Pairing of 7 active spin-½ atoms in shells of an isotropic three-dimensional trap: quasi-spin bounds

The model keeps five levels at ε = 0, 1, 2, 3, 4 (in model units), with room for 1, 3, 6, 10, 15 time-reversed pairs. Of the 7 spin-½ atoms, one in level 3 stays unpaired (seniority 1), and its fixed energy 2 is left out. With p_j pairs in level j, and S₊ = Σ S_j₊ creating a pair in any state,
H = 2 p₂ + 4 p₃ + 6 p₄ + 8 p₅ − G S₊S₋, G = 0.06.
Bound the lowest energy E in this sector.

Bounds are rounded outwards (lower ones down, upper ones up), and the terms that go into them to the safe side. Gaps come from the printed numbers, unless stated otherwise.

Blocking leaves Ω = 1, 3, 5, 10, 15 places for 3 pairs. The levels are quasi-spins 1/2, 3/2, 5/2, 5, 15/2, with S_j₊S_j₋ = p_j(Ω_j − p_j + 1). The Fermi sea p = (1, 2, 0, 0, 0) gives E ≤ 4 − 0.06·(1·1 + 2·2) = 3.7. The total quasi-spin is ≤ 17, so its Casimir gives S₊S₋ ≤ 3·32 = 96 and E ≥ 4 − 0.06·96 = −1.76. The state φ that attains 96 fills each level to 3/34, and has energy (3/34)·206 − 5.76 ≤ 12.4165.

Two-level pieces. Write H as a sum of four pieces, each with one step of the spectrum and a share of G, so that E is at least the sum of their minima. With q pairs above level k, a piece is tridiagonal in q, for two quasi-spins that Perron–Frobenius makes maximal.
k | piece | quasi-spins | q | lowest ≥
1 | 2 q − 0.00006 S₊S₋ | 1/2, 33/2 | 2 to 3 | 3.99609
2 | 2 q − 0.04086 S₊S₋ | 2, 15 | 0 to 3 | −0.60722
3 | 2 q − 0.01902 S₊S₋ | 9/2, 25/2 | 0 to 3 | −0.51436
4 | 2 q − 0.00006 S₊S₋ | 19/2, 15/2 | 0 to 3 | −0.00307
Piece 1 has diagonal (3.9961, 5.99442) and off-diagonal −0.00006·(√93). Shifted by −3.99609, its pivots are 1.00×10⁻⁵, 2.0 > 0.
Piece 2 has diagonal (−0.24516, 0.52904, 1.46668, 2.56776) and off-diagonal −0.04086·(√180, √348, √336). Shifted by 0.60722, its pivots are 0.362, 0.306, 0.177, 0.00020 > 0.
Piece 3 has diagonal (−0.39942, 1.22018, 2.91586, 4.68762) and off-diagonal −0.01902·(√525, √768, √621). Shifted by 0.51436, its pivots are 0.115, 0.0822, 0.0487, 0.59 > 0.
Summing all four, E ≥ 2.8714.

Cauchy–Schwarz. With weights w = 0.193, 0.378, 0.139, 0.144, 0.146 of sum 1, S₊S₋ ≤ Σ S_j₊S_j₋/w_j, so H ≥ Σ f_j(p_j) with convex f_j:
f₁ = −(0.06/0.193) p(2 − p), increments −0.3109
f₂ = 2 p − (0.06/0.378) p(4 − p), increments 1.5238, 1.8413, 2.1587
f₃ = 4 p − (0.06/0.139) p(6 − p), increments 1.8417, 2.7050, 3.5683, 4.4317, 5.2950
f₄ = 6 p − (0.06/0.144) p(11 − p), increments 1.8333, 2.6667, 3.5000, 4.3333, …, 9.3333
f₅ = 8 p − (0.06/0.146) p(16 − p), increments 1.8356, 2.6575, 3.4795, 4.3014, …, 13.3425
The 3 smallest increments end at 1.8333 (next: 1.8356) and give p = (1, 1, 0, 1, 0), so E ≥ −0.31089 + 1.5238 + 0 + 1.83333 + 0 ≥ 3.0462.

Pair vibrations (RPA). Close the lowest level, with one pair and energy 0. Let b = S_j₋/√Ω_j above and S_j₊/√Ω_j below. Then b†b is at most the number of excitations and [b, b†] ≤ 1, so Bogoliubov's sum of squares for true bosons, if stable, still bounds H from below. The modes solve
1/z + 3/(2 − z) + 5/(4 − z) + 10/(6 − z) + 15/(8 − z) = 1/0.06.
At z = 1.67515 the left side is at most 0.59697 + 9.23504 + 2.15068 + 2.31222 + 2.37160 < 1/0.06, so this chemical potential is stable, and the root below that is ≤ 0.09789. Its shift from the closed level gives the zero-point energy, and the two extra pairs count at the chemical potential, so E ≥ 0 + 2·1.67515 − (0.09789 − 0) ≥ 3.2524.

Barta. No off-diagonal element of H is positive, so E is at least the least local energy Hψ/ψ of any ψ > 0. With the amplitude Π x_j^p_j on each placement of the 3 pairs, Hψ/ψ = Σ 2ε_j p_j − G[3 + (Σ p_j/x_j)(Σ (Ω_j − p_j) x_j)]. For x = 1, 0.57, 0.083, 0.05, 0.036, the five lowest of the 30 fillings p and the highest are
(1, 2, 0, 0, 0): 4 − 0.06·(3 + 4.50878·2.025) ≥ 3.2721
(1, 0, 2, 0, 0): 8 − 0.06·(3 + 25.09639·2.999) ≥ 3.3041
(0, 0, 3, 0, 0): 12 − 0.06·(3 + 36.14458·3.916) ≥ 3.3274
(0, 0, 0, 3, 0): 18 − 0.06·(3 + 60·4.015) ≥ 3.3660
(0, 0, 2, 1, 0): 14 − 0.06·(3 + 44.09639·3.949) ≥ 3.3718
(0, 2, 0, 0, 1): 12 − 0.06·(3 + 31.28655·2.989) ≥ 6.2090
So E ≥ 3.2721.

The projected BCS state (S₁₊ + 0.18 S₂₊ + 0.019 S₃₊ + 0.01 S₄₊ + 0.0067 S₅₊)³|blocked⟩/3! has a squared norm of about 0.00354, the t³ coefficient of (1 + t) (1 + 0.0324 t)³ (1 + 0.000361 t)⁵ (1 + 0.0001 t)¹⁰ (1 + 0.00004489 t)¹⁵. It has ⟨p⟩ ≈ 0.987, 1.91, 0.0529, 0.0294, 0.0198 and, from unrounded values, Σ 2ε_j⟨p_j⟩ ≤ 4.36811 and ⟨S₊S₋⟩ ≥ 14.666438, so E ≤ 4.36811 − 0.06·14.666438 ≤ 3.48813. Barta's least and greatest local energies Hψ/ψ for a converged ψ > 0 (30 components, 10 ms) give 3.47469 ≤ E ≤ 3.47470, with ⟨p⟩ ≈ 0.987, 1.91, 0.0541, 0.0298, 0.0206. That upper bound is a gain of 0.2253 on the sea, of which this projected state misses 6.0%.

The column G = 0.06 gives the gap from each lower bound above to 3.47470, as a share of that gain. The other two use their own gains, and retuned, unrounded bounds.
method | G = 0.015 | G = 0.06 | G = 0.24 | time
Casimir | 14814% | 2323% | 123% | <1 ms
two-level pieces | 350% | 268% | 17% | 60 ms
Cauchy–Schwarz | 741% | 190% | 18% | 80 ms
bosons | 372% | 99% | 18% | 90 ms
Barta | 186% | 90% | 2.4% | 60 ms